Hydrogen in a spherical cavity with a harmonic potential: hypervirial bounds

In atomic units, H = −½∇² − 1/r + 0.03125r² acts in the 3D continuum region r < 3, with ψ = 0 at r = 3. Use moments of the density to locate E, the second level with ℓ = 0, and its force on the wall at r = R = 3, meaning −∂E/∂R at fixed potential. Levels are counted within that sector.

Bounds, including intermediate ones, are rounded outwards (lower ones down, upper ones up). Gaps come from the printed numbers.

With r = 3x and e = 18E, u = r × (radial function) obeys −u″ + Qu = eu, where Q = −6/x + (81/16)x². Let ∫u² dx = 1 and w = u′(1)². For g(0) = 0, the commutator with g∂ + ∂g gives ⟨Dg⟩ = g(1)w, where Dg = ½g‴ + 2(e − Q)g′ − Q′g. So
  g = x: w = 2e + 6⟨1/x⟩ − (81/4)⟨x²⟩
  g = x²: w = 4e⟨x⟩ + 18 − (243/8)⟨x³⟩
  g = x³: w = 6e⟨x²⟩ + 3 + 30⟨x⟩ − (81/2)⟨x⁴⟩
  g = x⁴: w = 8e⟨x³⟩ + 12⟨x⟩ + 42⟨x²⟩ − (405/8)⟨x⁵⟩
  g = x⁵: w = 10e⟨x⁴⟩ + 30⟨x²⟩ + 54⟨x³⟩ − (243/4)⟨x⁶⟩
  g = x⁶: w = 12e⟨x⁵⟩ + 60⟨x³⟩ + 66⟨x⁴⟩ − (567/8)⟨x⁷⟩
  g = x⁷: w = 14e⟨x⁶⟩ + 105⟨x⁴⟩ + 78⟨x⁵⟩ − 81⟨x⁸⟩
  g = x⁸: w = 16e⟨x⁷⟩ + 168⟨x⁵⟩ + 90⟨x⁶⟩ − (729/8)⟨x⁹⟩
If Dg > 0 inside and g(1) ≤ 0, the two sides have opposite signs, so no level has that e. Dg is linear in e, so checking two energies excludes all between. The windows below are placed knowing the levels, from local-energy bounds.

g = x − 105x² + 630x³ − 1463x⁴ + 1679x⁵ − 971x⁶ + 229x⁷ has g(1) = 0 and
  x·Dg = e(2x − 420x² + 3780x³ − 11704x⁴ + 16790x⁵ − 11652x⁶ + 3206x⁷) + 6 + 1344x² − (44385/4)x³ + (284763/8)x⁴ − 65556x⁵ + (735411/8)x⁶ − (407997/4)x⁷ + (550557/8)x⁸ − 18549x⁹.
At e = 0 that is 6 + 1344x² − (44385/4)x³ + (284763/8)x⁴ − 65556x⁵ + (735411/8)x⁶ − (407997/4)x⁷ + (550557/8)x⁸ − 18549x⁹, which stays above 0.36 on 0 < x < 1, coming closest near x = 0.42.
At e = 6 that is 6 + 12x − 1176x² + (46335/4)x³ − (277029/8)x⁴ + 35184x⁵ + (176115/8)x⁶ − (331053/4)x⁷ + (550557/8)x⁸ − 18549x⁹, which stays above 0.39 on 0 < x < 1, coming closest near x = 0.74.
This excludes 0 ≤ e ≤ 6.

g = −12x² + 83x³ − 215x⁴ + 265x⁵ − 158x⁶ + 37x⁷ has g(1) = 0 and
  x·Dg = e(−48x² + 498x³ − 1720x⁴ + 2650x⁵ − 1896x⁶ + 518x⁷) + 33x − 90x² − 1080x³ + (10389/2)x⁴ − (19809/2)x⁵ + (110163/8)x⁶ − (64395/4)x⁷ + (44793/4)x⁸ − 2997x⁹.
At e = 9 that is 33x − 522x² + 3402x³ − (20571/2)x⁴ + (27891/2)x⁵ − (26349/8)x⁶ − (45747/4)x⁷ + (44793/4)x⁸ − 2997x⁹, which stays above 2.5x on 0 < x < 1, coming closest near x = 0.49.
At e = 13 that is 33x − 714x² + 5394x³ − (34331/2)x⁴ + (49091/2)x⁵ − (87021/8)x⁶ − (37459/4)x⁷ + (44793/4)x⁸ − 2997x⁹, which stays above 0.12x on 0 < x < 1, coming closest near x = 0.12.
This excludes 9 ≤ e ≤ 13.

g = −13x² + 92x³ − 44x⁴ − 1238x⁵ + 4578x⁶ − 7523x⁷ + 6578x⁸ − 2985x⁹ + 555x¹⁰ has g(1) = 0 and
  x·Dg = e(−52x² + 552x³ − 352x⁴ − 12380x⁵ + 54936x⁶ − 105322x⁷ + 105248x⁸ − 53730x⁹ + 11100x¹⁰) + 42x + 2232x² − 38988x³ + (1665783/8)x⁴ − 491493x⁵ + (1041075/2)x⁶ − (169983/2)x⁷ − (1716543/4)x⁸ + 672633x⁹ − (2397681/4)x¹⁰ + (1208925/4)x¹¹ − (494505/8)x¹².
At e = 36 that is 42x + 360x² − 19116x³ + (1564407/8)x⁴ − 937173x⁵ + (4996467/2)x⁶ − (7753167/2)x⁷ + (13439169/4)x⁸ − 1261647x⁹ − (799281/4)x¹⁰ + (1208925/4)x¹¹ − (494505/8)x¹², which stays above 0.32x on 0 < x < 1, coming closest near x = 0.74.
At e = 41 that is 42x + 100x² − 16356x³ + (1550327/8)x⁴ − 999073x⁵ + (5545827/2)x⁶ − (8806387/2)x⁷ + (15544129/4)x⁸ − 1530297x⁹ − (577281/4)x¹⁰ + (1208925/4)x¹¹ − (494505/8)x¹², which stays above 2.6x on 0 < x < 1, coming closest near x = 0.47.
This excludes 36 ≤ e ≤ 41.

Local-energy bounds show that the second level is the only one between e = 13 and 36, with the next Δ ≈ 47.2 higher. For each degree of g, linear programs extend chains of excluded windows inwards from those two values until the steps become small, each aimed part of the way to the known level and checked exactly. On what is left, any g with g(1) = 1 puts w between the extremes of Dg.
degree | new windows | e ≥ | e ≤ | gap/Δ | w ≥ | w ≤ | seconds
4 | 0 | 13 | 36 | 0.49 | 38 | 94 | 0.07
6 | 0 | 13 | 36 | 0.49 | 38 | 88 | 0.1
8 | 5 | 19 | 36 | 0.36 | 51 | 87 | 0.2
10 | 9 | 20.6 | 26.7 | 0.13 | 53 | 67 | 0.4
12 | 17 | 21.0 | 22.9 | 0.040 | 54.6 | 58.7 | 0.7
14 | 13 | 21.3 | 22.5 | 0.025 | 55.4 | 57.8 | 0.7
16 | 9 | 21.47 | 22.23 | 0.016 | 55.6 | 57.3 | 0.7
The best of these give 1.192 ≤ E ≤ 1.235, and the force w/(2R³) = w/54 lies between 1.029 and 1.062.

The eigenfunction has e ≈ 21.75, ⟨1/x⟩ ≈ 3.282, ⟨x⟩ ≈ 0.5247 and ⟨x²⟩ ≈ 0.3433 (uncertified), so the first relation reads w ≈ 43.50 + 19.69 − 6.95 ≈ 56.2.